20 bosons with Coulomb and linear forces in 3D

In the 3D continuum (ħ = 1), 20 bosons have H = Σ pᵢ²/2 + Σ (−1/rᵢⱼ + rᵢⱼ/10), with 190 pairs. Bound the lowest energy E at zero total momentum.

Final and intermediate bounds are rounded outwards (lower ones down, upper ones up), with their coefficients rounded in the safe direction. Gaps come from the printed numbers.

1. Hall and Post's identity. At zero total momentum Σ pᵢ² = Σ (pᵢ − pⱼ)²/20, so H is 1/10 of a sum over pairs of h = −∇² − 10/r + r.

2. A Coulomb envelope. Positive powers of r are convex in 1/r, so they lie above their tangents, and −∇² − g/r ≥ −g²/(2ℓ + 2)² at angular momentum ℓ.
Touching at r = 0.2, h ≥ −∇² + 0.4 − 10.04/r ≥ 0.4 − 10.04²/4 ≥ −24.81.
So E ≥ 19(−24.81) ≥ −471.4.

3. Local energies. If φu > 0 and Q = r(h − ε)(φu)/φ ≥ 0, then h ≥ ε at that angular momentum, by Barta's inequality. The polynomial u is the series solution of Q = 0, cut off and rounded down.
ε = −24.75, φ = exp(−5.3r): Q = −ru″ − (2 − 10.6r)u′ + (0.6 − 3.34r + r²)u.
Then u = 1 + 0.3r gives Q ≥ 0.02r − 0.002r² + 0.3r³ ≥ 0, as 0.002² ≤ 4·0.02·0.3.
Hence E ≥ 19(−24.75) = −1881/4 ≥ −470.3.

4. A trial state. With all 20 in exp(−r²/2), the relative motion has the oscillator energy 57/2, half of it kinetic, and Σ⟨1/rᵢⱼ⟩ = 190·√(2/π) ≥ 151.59 and Σ⟨rᵢⱼ⟩ = 190·2√(2/π) ≤ 303.20.

5. The upper bound. Stretching that state by t gives ⟨H⟩ ≤ 57/(4t²) − 151.59/t + 30.32t. At t = 0.187, E ≤ −397.4.

Result: −470.3 ≤ E ≤ −397.4. Relative to the trial state's kinetic energy, (57/4)/0.187² ≈ 408, the gaps are 18.1% (Coulomb envelope) and 17.9% (last polynomial). The pair's numerical solution, which guided each ε, would give −469.3 (uncertified).

Second case. 20 bosons have H = Σ pᵢ²/2 + Σ (−1/rᵢⱼ + rᵢⱼ/4), with 190 pairs.

1. Hall and Post's identity. At zero total momentum Σ pᵢ² = Σ (pᵢ − pⱼ)²/20, so H is 1/10 of a sum over pairs of h = −∇² − 10/r + 5r/2.

2. A Coulomb envelope.
Touching at r = 0.2, h ≥ −∇² + 1 − 10.1/r ≥ 1 − 10.1²/4 ≥ −24.51.
So E ≥ 19(−24.51) ≥ −465.7.

3. Local energies.
ε = −24.30, φ = exp(−5.5r): Q = −ru″ − (2 − 11r)u′ + (1 − 5.95r + 2.5r²)u.
Then u = 1 + 0.5r gives Q ≥ 0.05r − 0.475r² + 1.25r³ ≥ 0, as 0.475² ≤ 4·0.05·1.25.
Hence E ≥ 19(−24.30) = −461.7.

4. A trial state. As in the last case.

5. The upper bound. Stretching that state by t gives ⟨H⟩ ≤ 57/(4t²) − 151.59/t + 75.8t. At t = 0.185, E ≤ −389.0.

Result: −461.7 ≤ E ≤ −389.0. Relative to the trial state's kinetic energy, (57/4)/0.185² ≈ 416, the gaps are 18.4% (Coulomb envelope) and 17.5% (last polynomial). The pair's numerical solution would give −460.9 (uncertified).

Third case. 20 bosons have H = Σ pᵢ²/2 + Σ (−1/rᵢⱼ + rᵢⱼ), with 190 pairs.

1. Hall and Post's identity. At zero total momentum Σ pᵢ² = Σ (pᵢ − pⱼ)²/20, so H is 1/10 of a sum over pairs of h = −∇² − 10/r + 10r.

2. A Coulomb envelope.
Touching at r = 0.2, h ≥ −∇² + 4 − 10.4/r ≥ 4 − 10.4²/4 = −23.04.
So E ≥ 19(−23.04) ≥ −437.8.

3. Local energies.
ε = −22.31, φ = exp(−6.1r): Q = −ru″ − (2 − 12.2r)u′ + (2.2 − 14.9r + 10r²)u.
Then u = 1 + 1.1r gives Q ≥ 0.94r − 6.39r² + 11r³ ≥ 0, as 6.39² ≤ 4·0.94·11.
ε = −22.17, φ = exp(−6.8r): Q = −ru″ − (2 − 13.6r)u′ + (3.6 − 24.07r + 10r²)u.
Then u = 1 + 1.8r + 1.148r² gives Q ≥ 0.002r + 2.0324r² − 9.6324r³ + 11.48r⁴ ≥ 0, as 9.6324² ≤ 4·2.0324·11.48.
The first polynomial gives E ≥ 19(−22.31) ≥ −423.9, and the last E ≥ 19(−22.17) ≥ −421.3.

4. A trial state. As in the last case.

5. The upper bound. Stretching that state by t gives ⟨H⟩ ≤ 57/(4t²) − 151.59/t + 303.2t. At t = 0.177, E ≤ −347.9.

Result: −421.3 ≤ E ≤ −347.9. Relative to the trial state's kinetic energy, (57/4)/0.177² ≈ 455, the gaps are 19.8% (Coulomb envelope), 16.7% (first polynomial) and 16.1% (last polynomial). The pair's numerical solution would give −420.0 (uncertified).